Quenched free energy of a disordered Widom–Rowlinson chain

Two species share an infinite chain, one particle to a site, and unlike ones may not be neighbours. A step adds a site, with weight u or v for a particle of the first or second species, or w if it is empty. Steps are independently of type A with w = 2 or B with w = 4, with probabilities 2/3 and 1/3, and u = 1 and v = 2 throughout. Bound γ = lim ⟨ln Z⟩/N = −βf per step.

Bounds are rounded outwards (lower ones down, upper ones up), as are the least and greatest ratios below. Gaps come from the printed numbers.

The state is the last site: empty, first or second species. From the old state (row) to the new (column), the transfer matrices are A = [2 1 2; 2 1 0; 2 0 2] and B = [4 1 2; 4 1 0; 4 0 2].

By Jensen, averaging Z itself bounds γ from above: (2/3)A + (1/3)B = [8 3 6; 8 3 0; 8 0 6]/3 has the characteristic polynomial 3λ³ − 17λ² + 6λ + 16 and top eigenvalue 5.0637, so γ ≤ 1.6221. Multiplying each type's matrix by some c > 0 only adds ⟨ln c⟩ to γ, but can improve this annealed bound (Morita). Annealing shifts the types' frequencies to 0.570 and 0.430, and c = (3, 2) counters that. It gives [20 8 16; 20 8 0; 20 0 16]/3, with eigenvalue 13.0140, and subtracting (2/3) ln 3 + (1/3) ln 2 leaves γ ≤ 1.6026. Such weights on runs of 2, 3 and 4 steps give 1.6025589, 1.6025587 and 1.6025587. From below, ln Z is convex in the entries' logarithms, so each entry may be replaced by its geometric mean: [2.5198 1 2; 2.5198 1 0; 2.5198 0 2] has eigenvalue 4.9021, and γ ≥ 1.5896.

End the product of matrices with the column e = (4, 2, 3), which doesn't change γ. A step M after the k steps W multiplies Z by a weighted mean of the ratios of WMe's components to We's, whatever came earlier. So the mean logarithms of the least and greatest ratio bound γ.
k = 0: Ae = (16, 10, 14): 4 to 5; Be = (24, 18, 22): 6 to 9. So (2/3) ln 4 + (1/3) ln 6 ≤ γ ≤ (2/3) ln 5 + (1/3) ln 9, or 1.521 ≤ γ ≤ 1.806.
k = 1: AAe = (70, 42, 60): 21/5 to 35/8; ABe = (110, 66, 92): 46/7 to 55/8; BAe = (102, 74, 92): 37/9 to 17/4; BBe = (158, 114, 140): 19/3 to 79/12. So (4/9) ln(21/5) + (2/9) ln(46/7) + (2/9) ln(37/9) + (1/9) ln(19/3) ≤ γ ≤ (4/9) ln(35/8) + (2/9) ln(55/8) + (2/9) ln(17/4) + (1/9) ln(79/12), or 1.575 ≤ γ ≤ 1.616.
k = 2: AAAe = (302, 182, 260): 151/35 to 13/3; AABe = (470, 286, 404): 47/7 to 143/21; ABAe = (462, 278, 388): 21/5 to 97/23; ABBe = (710, 430, 596): 71/11 to 215/33; BAAe = (442, 322, 400): 13/3 to 161/37; BABe = (690, 506, 624): 115/17 to 253/37; BBAe = (666, 482, 592): 333/79 to 148/35; BBBe = (1026, 746, 912): 513/79 to 373/57. So 1.6007 ≤ γ ≤ 1.6074.
k = 3: AAAAe = (1306, 786, 1124): 393/91 to 653/151; AAABe = (2034, 1226, 1748): 437/65 to 613/91; AABAe = (1978, 1202, 1700): 601/143 to 989/235; AABBe = (3042, 1850, 2612): 653/101 to 6.473; ABAAe = (2006, 1206, 1684): 603/139 to 4.342; ABABe = (3134, 1886, 2628): 657/97 to 943/139; ABBAe = (2998, 1814, 2516): 907/215 to 4.223; ABBBe = (4622, 2798, 3876): 969/149 to 6.510; BAAAe = (1910, 1390, 1728): 695/161 to 955/221; BAABe = (2974, 2166, 2688): 168/25 to 6.729; BABAe = (2902, 2126, 2624): 4.201 to 4.206; BABBe = (4462, 3270, 4032): 84/13 to 97/15; BBAAe = (2890, 2090, 2568): 4.336 to 4.340; BBABe = (4514, 3266, 4008): 501/74 to 61/9; BBBAe = (4330, 3146, 3848): 4.217 to 4.221; BBBBe = (6674, 4850, 5928): 13/2 to 6.505. The unrounded ratios give 1.6016 ≤ γ ≤ 1.6029.

Gaps are relative to the plain annealed bound's excess over the last row's midpoint, 0.0195.
k | sequences | γ ≥ | γ ≤ | gap | time
3 | 16 | 1.6016 | 1.6029 | 6.7% | <0.01 s
4 | 32 | 1.60249 | 1.60276 | 1.4% | <0.01 s
5 | 64 | 1.602515 | 1.602588 | 0.37% | <0.01 s
6 | 128 | 1.602551 | 1.602571 | 0.10% | <0.01 s
7 | 256 | 1.6025558 | 1.6025614 | 0.029% | <0.01 s
8 | 512 | 1.6025579 | 1.6025595 | 0.0082% | <0.01 s
10 | 2,048 | 1.60255855 | 1.60255868 | 0.00067% | <0.01 s

The periodic chain ABA = [62 23 56; 38 15 32; 52 18 48] grows at 1.6036 per step, above γ. Long pure stretches, with eigenvalues 4.3234 and 6.5033, give 1.6001, below γ.